Bounds on the magnetization of the extended Hubbard model of poly(vinylene methine)

An infinite chain of C3H3 units is modelled by one π orbital on each of the sites A, B, C (carbon). Each cell's bonds, with the far end's cell offset in brackets, are of two types:
  α: A–B, with t = 2.6
  β: B–C, C–A(1), with t = 2.2
Each site has two bonds.

  H = Σ_bonds [−t T_ij + V q_i q_j] + Σ_sites (U/2) q_i²,

with T_ij = Σ_σ (c†_iσ c_jσ + h.c.) and q_i = n_i − 1. Here V = 1.5 and U = 6. Energies are in eV. There is n = 1 electron per site. Let m be twice the total Sᶻ per site, and e(m) the lowest energy per site at that m. How large can m be in a ground state, with and without a field term −b m?

Bounds are rounded outwards (lower ones down, upper ones up), the lines' intercepts down and trial values Φ up. Percentages come from the printed numbers, and the percentage of saturation is rounded up.

Lower bounds come from Anderson's argument. In a symmetry-averaged state equivalent terms have equal means, so one cell of H − 2bSᶻ has the same mean as any cluster operator h with the same total coefficient for each type of term. That mean is at least the lowest level of h over all particle numbers. The equivalent sites are A ~ B. The coefficients are optimized on the sites C0 A1 B1 C1, and then on C0 A1 B1 C1 A2 B2 C2, there with T_ij and S_i·S_j allowed on further pairs (S_i the spin at i), in 3 s a point. Sites are named by position, so B1 is site B of cell 1. Upper bounds are from matrix-product states of bond dimension up to 56. The gap between the two is given relative to the energy 1.964 that the lowest trial state gains over uncorrelated sites, filled at random so as to minimize just the on-site terms. These have energy 0.

At m = 1/9, with sites numbered from 1 as listed, the coefficients on four sites, at b = 1.78, round to
  h = −2.6 T_23 − 4.4(T_12 + T_34)/2 + 6(q_2² + q_3²)/2 + 3(q_1² + q_4²)/2 + 1.5 q_2 q_3 + 3(q_1 q_2 + q_3 q_4)/2 − 7.12(Sᶻ_2 + Sᶻ_3)/2 − 3.56(Sᶻ_1 + Sᶻ_4)/2.
With 0, 1, 2, … electrons the lowest levels are about 13.50, 2.44, −3.50, −6.78, −7.643, −6.78, −3.50, 2.44, 13.50. The proved minimum gives e ≥ [−7.6428 + 1.78 × 1/3]/3 ≥ −2.350.

At m = 7/9, the coefficients on four sites, at b = 3.194, round to
  h = −2.6 T_23 − 4.4(T_12 + T_34)/2 + 6(q_2² + q_3²)/2 + 3(q_1² + q_4²)/2 + 1.5 q_2 q_3 + 3(q_1 q_2 + q_3 q_4)/2 − 12.776(Sᶻ_2 + Sᶻ_3)/2 − 6.388(Sᶻ_1 + Sᶻ_4)/2.
The levels are about 13.50, 1.09, −5.95, −8.45, −9.582, −8.45, −5.95, 1.09, 13.50. The proved minimum gives e ≥ [−9.5824 + 3.194 × 7/3]/3 ≥ −0.710.

The table's other lower bounds, including all those on 7 sites, come from separate certificates that are not shown. Unless stated otherwise, what follows uses the better lower bound in each row. Full polarization is m = 1. Each certificate holds at every m, as a line of slope b below e(m).
m | lower bound, 4 sites | lower bound, 7 sites | upper bound | gap | the better bound's line
0 | −2.486 | −2.043 | −1.964 | 4.0% | −2.043
1/9 | −2.350 | −2.023 | −1.930 | 4.7% | −2.07 + 0.418m
1/3 | −1.954 | −1.743 | −1.701 | 2.1% | −2.29 + 1.641m
5/9 | −1.420 | −1.239 | −1.203 | 1.8% | −2.681 + 2.595m
2/3 | −1.065 | −0.946 | −0.920 | 1.3% | −2.724 + 2.666m
7/9 | −0.710 | −0.636 | −0.621 | 0.76% | −2.861 + 2.86m
The fully polarized state is a single product state, with e(1) = 0 exactly.

Without a field, no line may lie above a trial energy at the ground state's m. Here the state with m = 0 reaches −1.964, so m ≤ (−1.964 + 2.290)/1.641 ≤ 0.20. That is 20% of saturation at most. By convexity and spin reversal e(0) is the minimum, so full polarization costs at least 0.000 + 1.964 = 1.964 and at most 0.000 + 2.043 = 2.043 eV per site. To beat the state with m = 7/9, saturation needs b ≥ (0.000 + 0.621)/(2/9) ≥ 2.794.

In a field, m minimizes e − bm. A line a + sm and a trial value Φ of e − bm then require a + (s − b)m ≤ Φ.
  At b = 0.6 the state with m = 1/9 reaches −1.996, so m ≤ (−1.996 + 2.290)/(1.641 − 0.6) ≤ 0.29.
  At b = 1.1 the state with m = 1/3 reaches −2.067, so m ≥ (−2.067 + 2.043)/(0 − 1.1) ≥ 0.02 and m ≤ (−2.067 + 2.681)/(2.595 − 1.1) ≤ 0.42.
  At b = 1.7 the state with m = 1/3 reaches −2.267, so m ≥ (−2.267 + 2.070)/(0.418 − 1.7) ≥ 0.15 and m ≤ (−2.267 + 2.681)/(2.595 − 1.7) ≤ 0.47.
  At b = 2.3 the state with m = 5/9 reaches −2.480, so m ≥ (−2.480 + 2.290)/(1.641 − 2.3) ≥ 0.28 and m ≤ (−2.480 + 2.724)/(2.666 − 2.3) ≤ 0.67.

Convexity also brackets the field that holds a given m between chords (lower limits under 0.01 are left out):
  m = 1/9: b ≤ (−1.701 + 2.023)/(2/9) ≤ 1.45
  m = 1/3: b ≥ (−1.743 + 1.930)/(2/9) ≥ 0.84 and b ≤ (−1.203 + 1.743)/(2/9) ≤ 2.43
  m = 5/9: b ≥ (−1.239 + 1.701)/(2/9) ≥ 2.07 and b ≤ (−0.621 + 1.239)/(2/9) ≤ 2.79
  m = 2/3: b ≥ (−0.946 + 1.203)/(1/9) ≥ 2.31 and b ≤ (0.000 + 0.946)/(1/3) ≤ 2.84
  m = 7/9: b ≥ (−0.636 + 0.920)/(1/9) ≥ 2.55 and b ≤ (0.000 + 0.636)/(2/9) ≤ 2.87